Which orbitals need the T2′ condition

Example 1: the molecule CH₃N₃ (SMILES C=NN=N), in the valence orbitals of 6-31G

The molecule CH₃N₃ (SMILES C=NN=N, with its heavy atoms numbered from the left). Its nuclei are fixed at these points, in Å:
C −0.023 0.156 1.7
N2 0.204 −0.207 0.514
N3 −0.283 −0.257 −0.615
N4 0.016 0.125 −1.734
H5 0.496 −0.347 2.499
H6 −0.697 0.968 1.947
H7 0.785 0.813 −1.797
We keep 22 electrons in 19 localized RHF/6-31G valence orbitals, freeze 8 core electrons and leave out everything beyond the span of the intrinsic atomic orbitals (built on a minimal ANO-RCC basis). Filled in Hartree–Fock: 1 = σ(C–N2), 2 = π(C–N2), 3 = σ(C–H5), 4 = σ(C–H6), 5 = sp(N2), 6 = σ(N2–N3), 7 = sp(N3), 8 = σ(N3–N4), 9 = π(N3–N4), 10 = sp(N4), 11 = σ(N4–H7). Empty: 12 = σ*(C–N2), 13 = π*(C–N2), 14 = σ*(C–H5), 15 = σ*(C–H6), 16 = σ*(N2–N3), 17 = σ*(N3–N4), 18 = π*(N3–N4), 19 = σ*(N4–H7).

H is the Hamiltonian in these orbitals, defined by its integrals rounded to doubles, and E₀ is its lowest singlet energy, in this finite basis and not the continuum. Energies are in millihartree, measured from the Hartree–Fock energy, rounded to −202.68852 hartree. Hartree–Fock means the solution that our iterations reach, which need not be the lowest. Bounds are proved, rounding errors included, and other numbers are only computed. The bounds are rounded outwards, and the windows between them come from the printed numbers, as do percentages. A solve can stop short of its optimum, usually by under 0.1 millihartree, so two solves of the same program can differ slightly.

A lower bound L comes from a semidefinite program that writes H − L as a sum of squares, plus terms that vanish at this electron number and spin. The P, Q and G conditions supply the squares O†O in which O is a sum of terms a_p a_q (P), of terms a†_p a†_q (Q), or of terms a†_p a_q and a constant (G). The T2′ condition supplies (C + u)†(C + u) + (C + v)(C + v)†, whose three-body parts cancel. Here C is a sum of cubic terms a†_p a_q a_r, and u and v are sums of single annihilators. We use the doublet part of T2′, in which C has spin ½ and is a sum of terms E_pq a_r, where E_pq = a†_p↑ a_q↑ + a†_p↓ a_q↓. The dual program minimizes the energy over one- and two-electron density matrices that give the vanishing terms a zero mean and no allowed square a negative one. No real state need have these relaxed density matrices. A square's mean is a quadratic form in its coefficients, so each condition says that this form's matrix has no negative eigenvalue. To write it, we normal-order the terms with respect to Hartree–Fock, and count distinct products of spin-orbital operators as orthonormal.

An upper bound comes from a trial state, for which we try two or more choices of orbitals and starting point, suggested by a rough solve with T2′, and keep the most promising. Apart from the bound, we compute the state's second-order perturbation correction, from a random sample of its terms if there are too many to sum.

A selected-CI trial state of about 1 million determinants in localized orbitals gives E₀ ≤ −282.7, and second-order perturbation theory would lower its energy by 0.65. P, Q and G give E₀ ≥ −372.8, so the window between the bounds is 90.1 wide.

The whole T2′ matrix has rows for 19³ = 6859 index triples pqr. It gives E₀ ≥ −287.2, a window of 4.5. To see which orbitals it needs, we now allow only the triples with at least two indices in a set A, and let u and v range over all orbitals. Each round tries adding each group of orbitals to A, and keeps the change that gains most. We stop once we have 94% of the whole matrix's gain or 70% of its triples, or when only one group is left. A group's change in occupation is the sum of |occupation − Hartree–Fock occupation| over its orbitals.
group | orbitals | change in occupation in the trial state | in the relaxed density matrices of P, Q and G
σ(C–N2) | 1, 12 | 0.041 | 0.058
π(C–N2) | 2, 13 | 0.182 | 0.255
σ(C–H5) | 3, 14 | 0.044 | 0.065
σ(C–H6) | 4, 15 | 0.045 | 0.067
sp(N2) | 5 | 0.038 | 0.069
σ(N2–N3) | 6, 16 | 0.050 | 0.068
sp(N3) | 7 | 0.038 | 0.070
σ(N3–N4) | 8, 17 | 0.047 | 0.062
π(N3–N4) | 9, 18 | 0.175 | 0.242
sp(N4) | 10 | 0.013 | 0.034
σ(N4–H7) | 11, 19 | 0.054 | 0.073

Before trying a change, we find the lowest and the fifth-lowest eigenvalue of the enlarged T2′ matrix at the present relaxed density matrices, in thousandths. A negative eigenvalue is a violation, and any above −0.05 is shown as 0. We also find the excess pair energy: how much lower the relaxed density matrices put the mean of H's double excitations ij → ab, from occupied to empty orbitals, than the trial state does. It counts the excitations whose four indices would contain an allowed triple for the first time. We leave it out where it is negligible for every change, and altogether if the relaxed one-electron density matrix, with either none or all of the triples, is far from the trial state's.

Round 1, with A empty.
change | new triples | lowest eigenvalue | fifth | excess pair energy
σ(C–N2) | 212 | −3.6 | −2.1 | 11.6
π(C–N2) | 212 | −4.0 | −1.5 | 16.7
σ(C–H5) | 212 | −5.3 | −3.9 | 7.4
σ(C–H6) | 212 | −5.4 | −3.8 | 7.7
sp(N2) | 55 | 0 | 0 | 3.9
σ(N2–N3) | 212 | −3.0 | −0.9 | 11.0
sp(N3) | 55 | 0 | 0 | 3.8
σ(N3–N4) | 212 | −2.9 | −1.3 | 10.3
π(N3–N4) | 212 | −3.3 | −0.4 | 15.0
sp(N4) | 55 | 0 | 0 | 3.0
σ(N4–H7) | 212 | −5.4 | −2.9 | 6.2
Gains (here and below, from the unrounded bounds), largest first: σ(C–H5) 2.0, σ(C–H6) 1.8, σ(N4–H7) 0.79, σ(C–N2) 0.78, π(C–N2) 0.41, σ(N3–N4) 0.39, π(N3–N4) 0.25, σ(N2–N3) 0.17, sp(N2) 0.00, sp(N3) 0.00, sp(N4) 0.00.
We add σ(C–H5), which allows 2³ + 3·2²·17 = 212 triples and gives E₀ ≥ −370.7, a window of 88.0.

Round 2, with A = {3, 14}.
change | new triples | lowest eigenvalue | fifth | excess pair energy
σ(C–N2) | 572 | −7.2 | −6.2 | 14.2
π(C–N2) | 572 | −8.6 | −6.2 | 16.6
σ(C–H6) | 572 | −10.2 | −7.5 | 10.8
sp(N2) | 247 | −3.3 | −2.2 | 5.8
σ(N2–N3) | 572 | −4.6 | −3.4 | 12.8
sp(N3) | 247 | −2.4 | −1.6 | 4.4
σ(N3–N4) | 572 | −3.4 | −2.0 | 10.6
π(N3–N4) | 572 | −4.8 | −3.0 | 16.1
sp(N4) | 247 | −1.3 | −0.7 | 3.1
σ(N4–H7) | 572 | −6.2 | −3.7 | 6.3
Gains, largest first: σ(C–H6) 7.1, σ(C–N2) 5.5, π(C–N2) 4.9, σ(N2–N3) 1.7, sp(N2) 1.2, π(N3–N4) 1.2, σ(N4–H7) 1.2, σ(N3–N4) 0.83, sp(N3) 0.48, sp(N4) 0.18.
We add σ(C–H6), which allows 4³ + 3·4²·15 = 784 triples and gives E₀ ≥ −363.6, a window of 80.9.

Round 3, with A = {3, 4, 14, 15}.
change | new triples | lowest eigenvalue | fifth | excess pair energy
σ(C–N2) | 836 | −5.4 | −4.8 | 11.1
π(C–N2) | 836 | −9.3 | −5.8 | 14.3
sp(N2) | 391 | −4.7 | −3.1 | 7.9
σ(N2–N3) | 836 | −5.0 | −3.7 | 13.2
sp(N3) | 391 | −3.6 | −1.8 | 4.9
σ(N3–N4) | 836 | −3.8 | −2.7 | 10.8
π(N3–N4) | 836 | −6.7 | −3.9 | 17.2
sp(N4) | 391 | −2.0 | −0.9 | 3.3
σ(N4–H7) | 836 | −7.5 | −4.8 | 6.5
Gains, largest first: π(C–N2) 8.9, σ(C–N2) 6.9, σ(N2–N3) 3.2, sp(N2) 2.8, π(N3–N4) 2.7, σ(N4–H7) 1.7, σ(N3–N4) 1.4, sp(N3) 1.1, sp(N4) 0.35.
We add π(C–N2), which allows 6³ + 3·6²·13 = 1620 triples and gives E₀ ≥ −354.7, a window of 72.0.

Round 4, with A = {2–4, 13–15}.
change | new triples | lowest eigenvalue | fifth | excess pair energy
σ(C–N2) | 1004 | −6.5 | −5.5 | 8.8
sp(N2) | 487 | −5.3 | −3.5 | 7.8
σ(N2–N3) | 1004 | −7.7 | −5.5 | 13.0
sp(N3) | 487 | −6.1 | −4.0 | 6.7
σ(N3–N4) | 1004 | −6.7 | −5.2 | 13.1
π(N3–N4) | 1004 | −13.5 | −7.9 | 18.8
sp(N4) | 487 | −2.1 | −1.4 | 3.8
σ(N4–H7) | 1004 | −9.8 | −5.7 | 7.7
Gains, largest first: σ(C–N2) 9.2, σ(N2–N3) 7.3, π(N3–N4) 5.8, σ(N3–N4) 4.3, σ(N4–H7) 3.6, sp(N2) 3.3, sp(N3) 2.8, sp(N4) 0.66.
We add σ(C–N2), which allows 8³ + 3·8²·11 = 2624 triples and gives E₀ ≥ −345.5, a window of 62.8.

Round 5, with A = {1–4, 12–15}.
change | new triples | lowest eigenvalue | fifth | excess pair energy
sp(N2) | 535 | −5.6 | −3.5 | 6.8
σ(N2–N3) | 1076 | −7.9 | −5.8 | 12.6
sp(N3) | 535 | −6.1 | −4.4 | 6.3
σ(N3–N4) | 1076 | −6.9 | −5.3 | 13.2
π(N3–N4) | 1076 | −13.7 | −8.2 | 19.0
sp(N4) | 535 | −2.2 | −1.7 | 4.0
σ(N4–H7) | 1076 | −9.8 | −5.6 | 7.6
Gains, largest first: σ(N2–N3) 10.5, π(N3–N4) 9.7, sp(N2) 6.2, σ(N3–N4) 6.1, σ(N4–H7) 4.5, sp(N3) 4.1, sp(N4) 1.2.
We add σ(N2–N3), which allows 10³ + 3·10²·9 = 3700 triples and gives E₀ ≥ −334.9, a window of 52.2.

Round 6, with A = {1–4, 6, 12–16}.
change | new triples | lowest eigenvalue | fifth | excess pair energy
sp(N2) | 535 | −6.7 | −3.4 | 4.6
sp(N3) | 535 | −5.6 | −3.7 | 5.2
σ(N3–N4) | 1052 | −7.0 | −5.8 | 12.8
π(N3–N4) | 1052 | −14.7 | −9.4 | 17.2
sp(N4) | 535 | −4.2 | −2.8 | 6.1
σ(N4–H7) | 1052 | −11.0 | −6.3 | 8.6
Gains, largest first: π(N3–N4) 16.5, σ(N3–N4) 9.6, sp(N2) 8.2, σ(N4–H7) 6.9, sp(N3) 4.7, sp(N4) 3.2.
We add π(N3–N4), which allows 12³ + 3·12²·7 = 4752 triples and gives E₀ ≥ −318.4, a window of 35.7.

Round 7, with A = {1–4, 6, 9, 12–16, 18}.
change | new triples | lowest eigenvalue | fifth | excess pair energy
sp(N2) | 487 | −4.7 | −2.8 | 0.9
sp(N3) | 487 | −5.1 | −2.9 | 2.9
σ(N3–N4) | 932 | −7.2 | −5.1 | 9.6
sp(N4) | 487 | −4.4 | −2.9 | 4.1
σ(N4–H7) | 932 | −11.5 | −7.5 | 6.9
Gains, largest first: σ(N3–N4) 11.9, σ(N4–H7) 10.2, sp(N3) 5.6, sp(N2) 5.5, sp(N4) 4.2.
We add σ(N3–N4), which allows 14³ + 3·14²·5 = 5684 triples and gives E₀ ≥ −306.6, a window of 23.9.

So 83% of the triples gain 66.2 of the possible 85.6, or 77%.

Example 2: 1-azabutadiene with its H5–C1–C2–C3 dihedral at 100°, in the valence orbitals of 6-31G

The definitions and methods carry over from above, with every symbol now referring to this example.

1-azabutadiene (C₃H₅N, SMILES C=CC=N, with its heavy atoms numbered from the left), turned about its C1–C2 bond so that the dihedral H5–C1–C2–C3 is 100° (from 180°). Its nuclei are fixed at these points, in Å:
C1 −0.3 0.199 −1.754
C2 −0.325 −0.326 −0.535
C3 0.327 0.297 0.61
N 0.358 −0.121 1.799
H5 0.377 −0.15 −2.516
H6 −0.962 1.003 −2.031
H7 −0.843 −1.259 −0.342
H8 0.846 1.232 0.415
H9 −0.137 −1.001 1.951
We keep 22 electrons in 21 localized RHF/6-31G valence orbitals, freeze 8 core electrons and leave out everything beyond the span of the intrinsic atomic orbitals (built on a minimal ANO-RCC basis). Filled in Hartree–Fock: 1 = σ(C1–C2), 2 = π(C1–C2), 3 = σ(C1–H5), 4 = σ(C1–H6), 5 = σ(C2–C3), 6 = σ(C2–H7), 7 = σ(C3–N), 8 = π(C3–N), 9 = σ(C3–H8), 10 = sp(N), 11 = σ(N–H9). Empty: 12 = σ*(C1–C2), 13 = π*(C1–C2), 14 = σ*(C1–H5), 15 = σ*(C1–H6), 16 = σ*(C2–C3), 17 = σ*(C2–H7), 18 = σ*(C3–N), 19 = π*(C3–N), 20 = σ*(C3–H8), 21 = σ*(N–H9).

Energies are in millihartree, measured from the Hartree–Fock energy, rounded to −170.70747 hartree.

A selected-CI trial state of about 1 million determinants in localized orbitals gives E₀ ≤ −298.6, and second-order perturbation theory would lower its energy by 1.7. P, Q and G give E₀ ≥ −409.1, so the window between the bounds is 110.5 wide.

The whole T2′ matrix has rows for 21³ = 9261 index triples pqr. It gives E₀ ≥ −304.1, a window of 5.5. To see which orbitals it needs, we now allow only the triples with all three indices in a set A, and let u and v range over all orbitals. Each round tries adding each group of orbitals to A, and also loosening the rule so that a triple needs one index fewer in A, and keeps the change that gains most per new triple.
group | orbitals | change in occupation in the trial state | in the relaxed density matrices of P, Q and G
σ(C1–C2) | 1, 12 | 0.038 | 0.059
π(C1–C2) | 2, 13 | 0.615 | 0.755
σ(C1–H5) | 3, 14 | 0.069 | 0.101
σ(C1–H6) | 4, 15 | 0.070 | 0.101
σ(C2–C3) | 5, 16 | 0.067 | 0.108
σ(C2–H7) | 6, 17 | 0.071 | 0.107
σ(C3–N) | 7, 18 | 0.040 | 0.058
π(C3–N) | 8, 19 | 0.215 | 0.289
σ(C3–H8) | 9, 20 | 0.045 | 0.068
sp(N) | 10 | 0.009 | 0.042
σ(N–H9) | 11, 21 | 0.049 | 0.067

We start with π(C1–C2) and π(C3–N), where the trial state changes the occupations most. That allows 4³ = 64 triples and gives E₀ ≥ −409.1, a window of 110.5.

Round 1, with A = {2, 8, 13, 19}.
change | new triples | lowest eigenvalue | fifth | excess pair energy
σ(C1–C2) | 152 | −3.9 | −2.6 | 10.7
σ(C1–H5) | 152 | −5.7 | −3.5 | 6.6
σ(C1–H6) | 152 | −5.9 | −3.6 | 6.7
σ(C2–C3) | 152 | −7.1 | −4.2 | 15.1
σ(C2–H7) | 152 | −6.6 | −3.7 | 8.2
σ(C3–N) | 152 | −4.6 | −2.7 | 10.0
σ(C3–H8) | 152 | −7.0 | −4.2 | 10.4
sp(N) | 61 | −1.5 | 0 | 5.1
σ(N–H9) | 152 | −5.9 | −2.6 | 7.6
looser rule | 816 | −14.6 | −11.1 | 33.8
Gains (here and below, from the unrounded bounds), largest first: looser rule 6.3, σ(C2–C3) 1.2, σ(C1–H5) 1.0, σ(C1–H6) 0.98, σ(C2–H7) 0.98, σ(N–H9) 0.87, σ(C3–H8) 0.84, σ(C3–N) 0.67, σ(C1–C2) 0.41, sp(N) 0.10.
We add σ(C2–C3), which allows 6³ = 216 triples and gives E₀ ≥ −407.9, a window of 109.3.

Round 2, with A = {2, 5, 8, 13, 16, 19}.
change | new triples | lowest eigenvalue | fifth | excess pair energy
σ(C1–C2) | 296 | −7.2 | −4.5 | 14.8
σ(C1–H5) | 296 | −7.8 | −4.6 | 6.8
σ(C1–H6) | 296 | −7.4 | −5.0 | 7.1
σ(C2–H7) | 296 | −10.5 | −5.9 | 11.7
σ(C3–N) | 296 | −6.9 | −4.5 | 14.2
σ(C3–H8) | 296 | −10.3 | −7.6 | 13.6
sp(N) | 127 | −4.8 | −3.0 | 3.8
σ(N–H9) | 296 | −7.1 | −5.1 | 7.6
looser rule | 1620 | −19.3 | −14.5 | 31.8
Gains, largest first: looser rule 17.2, σ(C3–H8) 4.0, σ(C2–H7) 3.9, σ(C1–C2) 2.6, σ(C3–N) 2.6, σ(N–H9) 1.8, σ(C1–H5) 1.7, σ(C1–H6) 1.7, sp(N) 1.4.
We add σ(C3–H8), which allows 8³ = 512 triples and gives E₀ ≥ −403.9, a window of 105.3.

Round 3, with A = {2, 5, 8, 9, 13, 16, 19, 20}.
change | new triples | lowest eigenvalue | fifth | excess pair energy
σ(C1–C2) | 488 | −8.9 | −5.6 | 15.2
σ(C1–H5) | 488 | −9.3 | −5.3 | 7.0
σ(C1–H6) | 488 | −9.0 | −5.5 | 7.2
σ(C2–H7) | 488 | −15.1 | −8.3 | 11.7
σ(C3–N) | 488 | −14.2 | −9.4 | 13.4
sp(N) | 217 | −6.1 | −3.9 | 3.5
σ(N–H9) | 488 | −11.4 | −8.3 | 7.2
looser rule | 2496 | −24.7 | −19.1 | 27.4
Gains, largest first: looser rule 27.2, σ(C3–N) 10.6, σ(C2–H7) 6.4, σ(N–H9) 4.5, σ(C1–C2) 3.9, sp(N) 2.9, σ(C1–H5) 2.1, σ(C1–H6) 2.1.
We add σ(C3–N), which allows 10³ = 1000 triples and gives E₀ ≥ −393.3, a window of 94.7.

Round 4, with A = {2, 5, 7–9, 13, 16, 18–20}.
change | new triples | lowest eigenvalue | fifth | excess pair energy
σ(C1–C2) | 728 | −11.2 | −6.8 | 15.1
σ(C1–H5) | 728 | −11.6 | −5.8 | 7.0
σ(C1–H6) | 728 | −11.3 | −6.0 | 7.3
σ(C2–H7) | 728 | −18.4 | −9.7 | 11.6
sp(N) | 331 | −7.7 | −4.6 | 5.4
σ(N–H9) | 728 | −17.1 | −9.9 | 9.0
looser rule | 3300 | −26.6 | −18.9 | 22.7
Gains, largest first: looser rule 28.7, σ(N–H9) 12.0, σ(C2–H7) 8.8, sp(N) 7.0, σ(C1–C2) 6.1, σ(C1–H5) 2.8, σ(C1–H6) 2.6.
We add sp(N), which allows 11³ = 1331 triples and gives E₀ ≥ −386.3, a window of 87.7.

Round 5, with A = {2, 5, 7–10, 13, 16, 18–20}.
change | new triples | lowest eigenvalue | fifth | excess pair energy
σ(C1–C2) | 866 | −12.9 | −7.6 | 15.1
σ(C1–H5) | 866 | −13.0 | −6.2 | 7.1
σ(C1–H6) | 866 | −12.6 | −6.5 | 7.3
σ(C2–H7) | 866 | −19.9 | −10.4 | 11.7
σ(N–H9) | 866 | −20.7 | −11.8 | 7.4
looser rule | 3630 | −26.2 | −19.1 | 20.7
Gains, largest first: looser rule 27.2, σ(N–H9) 17.1, σ(C2–H7) 9.8, σ(C1–C2) 7.5, σ(C1–H5) 3.1, σ(C1–H6) 2.9.
We add σ(N–H9), which allows 13³ = 2197 triples and gives E₀ ≥ −369.2, a window of 70.6.

Round 6, with A = {2, 5, 7–11, 13, 16, 18–21}.
change | new triples | lowest eigenvalue | fifth | excess pair energy
σ(C1–C2) | 1178 | −14.1 | −8.5 | 15.1
σ(C1–H5) | 1178 | −14.0 | −6.7 | 7.1
σ(C1–H6) | 1178 | −13.8 | −7.5 | 7.4
σ(C2–H7) | 1178 | −22.5 | −11.8 | 11.5
looser rule | 4056 | −22.7 | −17.5 | 16.3
Gains, largest first: looser rule 19.8, σ(C2–H7) 11.5, σ(C1–C2) 8.6, σ(C1–H5) 3.4, σ(C1–H6) 3.3.
We add σ(C2–H7), which allows 15³ = 3375 triples and gives E₀ ≥ −357.7, a window of 59.1.

Round 7, with A = {2, 5–11, 13, 16–21}.
change | new triples | lowest eigenvalue | fifth | excess pair energy
σ(C1–C2) | 1538 | −18.1 | −10.5 | 13.2
σ(C1–H5) | 1538 | −16.7 | −8.4 | 7.5
σ(C1–H6) | 1538 | −16.6 | −8.6 | 7.5
looser rule | 4050 | −21.9 | −15.4 | 13.3
Gains, largest first: looser rule 22.5, σ(C1–C2) 18.7, σ(C1–H5) 6.0, σ(C1–H6) 5.7.
We add σ(C1–C2), which allows 17³ = 4913 triples and gives E₀ ≥ −339.0, a window of 40.4.

Round 8, with A = {1, 2, 5–13, 16–21}.
change | new triples | lowest eigenvalue | fifth | excess pair energy
σ(C1–H5) | 1946 | −19.6 | −10.7 | 10.2
σ(C1–H6) | 1946 | −19.7 | −10.6 | 10.2
looser rule | 3468 | −17.3 | −13.2 | 7.6
Gains, largest first: looser rule 17.1, σ(C1–H5) 13.3, σ(C1–H6) 13.2.
We add σ(C1–H5), which allows 19³ = 6859 triples and gives E₀ ≥ −325.7, a window of 27.1.

So 74% of the triples gain 83.4 of the possible 105.0, or 79%.